Order of two Bloch levels at Γ in a simple cubic lattice with space group P4₁32

A particle in the infinite continuum has H = −∇² + V, with

V = −0.4 C₁ − 2 C₂
C₁ = sin(x + y) + sin(x − y) + cyclic
C₂ = cos x cos y cos z − sin x sin y sin z

Lengths are in units of a/2π and energies of (2πħ/a)²/2m, for a cube of side a. Reciprocal vectors G = (h, j, l) have integer entries, and |G|² = h² + j² + l².

At Bloch vector k = (0, 0, 0), sector A is odd under (x, y, z) → (−x + π, −y, z + π) and (−x + 3π/2, −z + 3π/2, −y + 3π/2). Sector B is odd under (−x, y + π, −z + π) and (x + π/2, −z + π/2, y + 3π/2). Bound their lowest levels, E_A and E_B, and Δ = E_B − E_A. “+ cyclic” adds the two images, under x → y → z → x, of all the terms before it in its sum.

Bounds are rounded outwards (lower ones down, upper ones up), and each term in a sum's upper bound is rounded up. Percentages and bounds on Δ come from the printed numbers.

Term by term V ≥ −(0.4×6 + 2×2) = −6.4, and subdividing the cell proves V ≥ v = −2.38.

Sector A has symmetrized waves of kinetic energy 1, 2, 3, …, of which seven are needed.

function | kinetic energy t | mean square
f₁ = sin y + cos z | 1 | 1
f₂ = cos x cos y − sin x sin z | 2 | 1/2
f₃ = cos x sin y sin z + sin x cos y cos z | 3 | 1/4
f₄ = sin x sin 2y + cos x sin 2z | 5 | 1/2
f₅ = cos 2y cos z − sin y cos 2z | 5 | 1/2
f₆ = sin x cos 2y sin z + cos x cos y cos 2z | 6 | 1/4
f₇ = cos x sin 2y cos z − sin x sin y sin 2z | 6 | 1/4

C₁f₁ = f₁ + 2 f₃ + f₄ − f₅
C₂f₁ = (1/2) f₂ + (1/2) f₆ + (1/2) f₇
Vf₁ = −0.4 f₁ − f₂ − 0.8 f₃ − 0.4 f₄ + 0.4 f₅ − f₆ − f₇

So f₁ has energy θ = 1 − 0.4 = 0.6, and squared couplings (after normalization) w₂ = 1²/2 = 0.5, w₃ = 0.8²/4 = 0.16, w₄ = 0.4²/2 = 0.08, w₅ = 0.4²/2 = 0.08, w₆ = 1²/4 = 0.25 and w₇ = 1²/4 = 0.25. W = V − v is nonnegative with mean 1.98 in f₁, so Cauchy–Schwarz gives W ≥ |Wf₁⟩⟨Wf₁|/⟨f₁, Wf₁⟩ (Aronszajn). This rank-one term lifts the lowest level of −∇² + v from −1.38 to at least E, for any E between that and the next level, −0.38, at which Σ w/(t + v − E) ≤ 1.98²/(E + 1.38) − 1.98. At E = −0.58 the left side is 0.5/0.2 + 0.16/1.2 + 0.16/3.2 + 0.5/4.2 ≤ 2.500 + 0.134 + 0.050 + 0.120 = 2.804 and the right is at least 2.92, so E_A ≥ −0.58. V averages 0 in f₂, so f₁ + u f₂ has energy (0.6 − u + u²)/(1 + 0.5 u²), and u = 0.59 gives E_A ≤ 0.31.

Sector B starts at t = 1, 2, 2, …, of which seven are needed.

function | t | mean square
g₁ = sin y − cos z | 1 | 1
g₂ = cos x cos y + sin x sin z | 2 | 1/2
g₃ = cos x sin y sin z − sin x cos y cos z | 3 | 1/4
g₄ = sin x sin 2y − cos x sin 2z | 5 | 1/2
g₅ = cos 2y cos z + sin y cos 2z | 5 | 1/2
g₆ = sin x cos 2y sin z − cos x cos y cos 2z | 6 | 1/4
g₇ = cos x sin 2y cos z + sin x sin y sin 2z | 6 | 1/4

C₁g₁ = −g₁ + 2 g₃ + g₄ − g₅
C₂g₁ = −(1/2) g₂ + (1/2) g₆ + (1/2) g₇
Vg₁ = 0.4 g₁ + g₂ − 0.8 g₃ − 0.4 g₄ + 0.4 g₅ − g₆ − g₇

Here θ = 1 + 0.4 = 1.4, and w₂ = 1²/2 = 0.5, w₃ = 0.8²/4 = 0.16, w₄ = 0.4²/2 = 0.08, w₅ = 0.4²/2 = 0.08, w₆ = 1²/4 = 0.25 and w₇ = 1²/4 = 0.25. Now W has mean 2.78, and E = −0.48 lies between −1.38 and −0.38. The sum is 0.5/0.1 + 0.16/1.1 + 0.16/3.1 + 0.5/4.1 ≤ 5.000 + 0.146 + 0.052 + 0.122 = 5.320, against 2.78²/0.9 − 2.78 ≥ 5.807, so E_B ≥ −0.48. V averages 0 in g₂, so g₁ + u g₂ has energy (1.4 + u + u²)/(1 + 0.5 u²), and u = −0.94 gives E_B ≤ 0.94.

So far −0.79 ≤ Δ ≤ 1.52, which leaves the order open. Now let P project on a sector's n functions of least kinetic energy, listed above or not. Ritz's upper bound ignores the rest. Schur's lower bound keeps the couplings to them, but lowers V to −2.38 among them. Aronszajn's lowers W = V + 2.38 ≥ 0 to WP(PWP)⁻¹PW, and also bounds the second level, which Temple's inequality needs.

sector | n | Ritz (upper) | Schur | Aronszajn | Temple | (upper − best lower)/splitting | time
A | 1 | 0.60 | −0.82 | −0.58 | no bound | 246% | 4 ms
A | 3 | 0.26 | 0.04 | 0.07 | −0.25 | 40% | 4 ms
A | 9 | 0.135 | 0.119 | 0.120 | 0.083 | 3.1% | 5 ms
A | 20 | 0.1255 | 0.1233 | 0.1234 | 0.1139 | 0.44% | 6 ms
A | 44 | 0.1237371 | 0.1237296 | 0.1237298 | 0.1236575 | 0.0015% | 9 ms
B | 1 | 1.40 | −0.67 | −0.48 | no bound | 392% | 4 ms
B | 3 | 0.84 | 0.25 | 0.34 | no bound | 104% | 4 ms
B | 8 | 0.646 | 0.578 | 0.583 | 0.288 | 13% | 4 ms
B | 20 | 0.6061 | 0.6024 | 0.6026 | 0.5710 | 0.73% | 5 ms
B | 44 | 0.603170 | 0.603127 | 0.603128 | 0.602374 | 0.0088% | 8 ms
B | 102 | 0.60313231 | 0.60313228 | 0.60313228 | 0.60313160 | 6.3×10⁻⁶% | 21 ms

Hence 0.47939518 ≤ Δ ≤ 0.47940251, and A is lower. Among all the levels at this k (uncertified), E_A is shared by bands 2 to 4 and E_B is shared by bands 5 to 7.

First-order perturbation theory gives Δ = 0.8. Second order gives 0.6 − 0.5/1 − 0.16/2 − 0.16/4 − 0.5/5 ≈ −0.120 for A, which is provably too low, by about 51% of |Δ|. For B it gives 1.4 − 0.5/1 − 0.16/2 − 0.16/4 − 0.5/5 ≈ 0.680, which is provably too high, by about 16% of |Δ|.

Against E_B ≈ 0.6031, at n = 8 the Ritz value, 0.6459, is 0.0428 too high and the Schur bound, 0.5783, is 0.0248 too low. The omitted part of the state has mean kinetic energy 7.3 and mean potential −0.2 (uncertified), where the bound assumes −2.38. Giving every omitted function the least of their kinetic energies, 6, makes the Schur bound 0.5497, which multiplies its error by 2.2. Using the floor −6.4 instead makes the Schur bound −0.6887, which multiplies its error by 52.